A donor with three different masses

The masses along x, y and z are 1, 2.5 and 10. In effective atomic units H = ½p_x² + 0.2p_y² + 0.05p_z² − 1/r. Enclose E, the lowest level with even parity under x → −x, even parity under y → −y and even parity under z → −z, in the 3D continuum.

Bounds are rounded outwards (lower ones down, upper ones up). Gaps and percentages come from the printed numbers.

Lowering every inverse mass to 0.1 leaves a Coulomb level with n = 1, so E ≥ −1/(2·0.1·1²) ≥ −5.000. The kinetic energy contains 0.05(p_x² + p_y² + p_z²) and 0.15(p_x² + p_y²). Each can take part of the charge, as a Coulomb problem in 3 and 2 dimensions with n ≥ 1 and 1/2. Shares in the ratio 0.1 : 0.075 give E ≥ −1/0.35 ≥ −2.858. From above, the trial function e^(−λr) with nℓ, abs(m) = 1s, 0 has ⟨H⟩ = 0.25λ² − λ, and λ = 2 gives E ≤ −1.

To prove E ≥ ε, show that H − ε has no negative eigenvalue. For a share t of the kinetic energy, write H − ε = [t(p² + λ²)/2 − 1/r] + W. The bracket is diagonal in the Sturmians, which are Coulomb functions with the common exponent λ and ⟨1/r⟩ = 1. Its entries are tλn − 1, with n = radial nodes + ℓ + 1, so only the first few are negative. W is a sum of squares ‖Xψ‖². Projecting each Xψ on a few Sturmians can only lower it, and leaves a finite matrix (Bazley–Fox).

Take t = 0.1, λ = 6.1 and ε = −1.861, so that W = 0.45p_x² + 0.15p_y² + 0.0005. Drop the last term, which is positive. Let c₁ to c₈ be ψ's coefficients on (nℓ, abs(m)) = (1s, 0), (2s, 0), (3s, 0), (3d, 2), (3d, 0), (4s, 0), (4d, 2), (4d, 0). The bracket is nonnegative on all others, and on these it gives
  −0.39c₁² + 0.22c₂² + 0.83c₃² + 0.83c₄² + 0.83c₅² + 1.44c₆² + 1.44c₇² + 1.44c₈².
Projected on n ≤ 3, the term in p_x² adds
  0.8235(c₁ + (√2/3)c₂ − (√3/3)c₃ − √2 c₄ + (√6/3)c₅ − (1/3)c₆ − (√3/3)c₇ + (1/3)c₈)²
  + 0.9150(c₂ − (√2/2)c₆ − (√6/2)c₇ + (√2/2)c₈)².
The term in p_y² adds
  0.2745(c₁ + (√2/3)c₂ − (√3/3)c₃ + √2 c₄ + (√6/3)c₅ − (1/3)c₆ + (√3/3)c₇ + (1/3)c₈)²
  + 0.3050(c₂ − (√2/2)c₆ + (√6/2)c₇ + (√2/2)c₈)².
The sum has the diagonal 0.708, 1.68, 1.20, 3.03, 1.56, 2.17, 3.64, 2.17. Eliminating c₈ down to c₁ gives the pivots 2.17, 3.45, 1.87, 1.50, 2.59, 0.997, 0.857, 0.013. With no negative pivots, E ≥ −1.861.

Now every square is projected on n ≤ N + 1 and ℓ ≤ max ℓ + 1. The upper bound is Rayleigh–Ritz's on n ≤ N, with its own λ, and both are checked in interval arithmetic.
N | max ℓ | functions | λ | t | lower | upper | gap/binding | seconds, given λ
1 | 0 | 1 | 6 | 0.099 | −1.93 | −1.00 | 0.72 | 0.04
2 | 1 | 2 | 6 | 0.099 | −1.84 | −1.00 | 0.65 | 0.05
3 | 2 | 5 | 5.5 | 0.093 | −1.42 | −1.219 | 0.16 | 0.05
5 | 4 | 14 | 5.5 | 0.087 | −1.328 | −1.273 | 0.043 | 0.05
7 | 6 | 30 | 5.5 | 0.086 | −1.307 | −1.2881 | 0.015 | 0.06
10 | 9 | 70 | 5.5 | 0.085 | −1.2991 | −1.2922 | 0.0053 | 0.08
14 | 10 | 154 | 8 | 0.04 | −1.2954 | −1.29355 | 0.0014 | 0.1
20 | 12 | 336 | 10 | 0.025 | −1.29435 | −1.29389 | 3.6e-4 | 0.3
28 | 15 | 672 | 12 | 0.017 | −1.29407 | −1.29394 | 1.0e-4 | 1
The binding energy obeys 1.29394 ≤ −E ≤ 1.29407, and relative gaps use its lower end. The earlier lower bounds fall short of the best upper one by 286% (heaviest mass), 121% (split charge) and 44% (the worked projection).

At N = 14 and ε = −1.2954, W = 0.48p_x² + 0.18p_y² + 0.03p_z² + 0.0154. Without the term in p_x², the bound is −3.9; without p_y², the bound is −2.5; without p_z², the bound is −1.57.

Keeping only the lowest angular momenta, at N = 14 and the same λ, with t searched afresh:
max ℓ | its weight in ψ at N = 28 (uncertified) | lower | upper
0 | 0.8639 | −1.81 | −0.99
2 | 0.1189 | −1.364 | −1.233
4 | 0.0147 | −1.306 | −1.281
6 | 0.0021 | −1.2972 | −1.2913
8 | 3.3e-4 | −1.2957 | −1.29319

The best Ritz function's moments (uncertified), with the first trial's in brackets, are ⟨1/r⟩ ≈ 2.59 (2.00), ⟨x²⟩ ≈ 0.311 (0.250), ⟨y²⟩ ≈ 0.151 (0.250), ⟨z²⟩ ≈ 0.0531 (0.250), ⟨p_x²⟩ ≈ 1.12 (1.33), ⟨p_y²⟩ ≈ 2.21 (1.33) and ⟨p_z²⟩ ≈ 5.87 (1.33).

Other levels, bounded the same way:
sector | level | lower | upper | level − E ≥ | ≤
even in x, even in y, odd in z | 1 | −0.5060 | −0.5059 | 0.7879 | 0.7882
even in x, odd in y, even in z | 1 | −0.3130 | −0.3129 | 0.9809 | 0.9812
even in x, odd in y, odd in z | 1 | −0.1914 | −0.1913 | 1.1025 | 1.1028

The sector's lowest level of H + gp_z² is concave in g, and its slope is the mean ⟨p_z²⟩. So the chords between lower bounds at ±g and E ≤ −1.29394 enclose that mean.
g | lower at g | lower at −g | mean ≥ | ≤
0.01 | −1.24060 | −1.35953 | 5.3 | 6.6
0.002 | −1.28256 | −1.30604 | 5.69 | 6.05
0.0002 | −1.29290 | −1.29525 | 5.2 | 6.6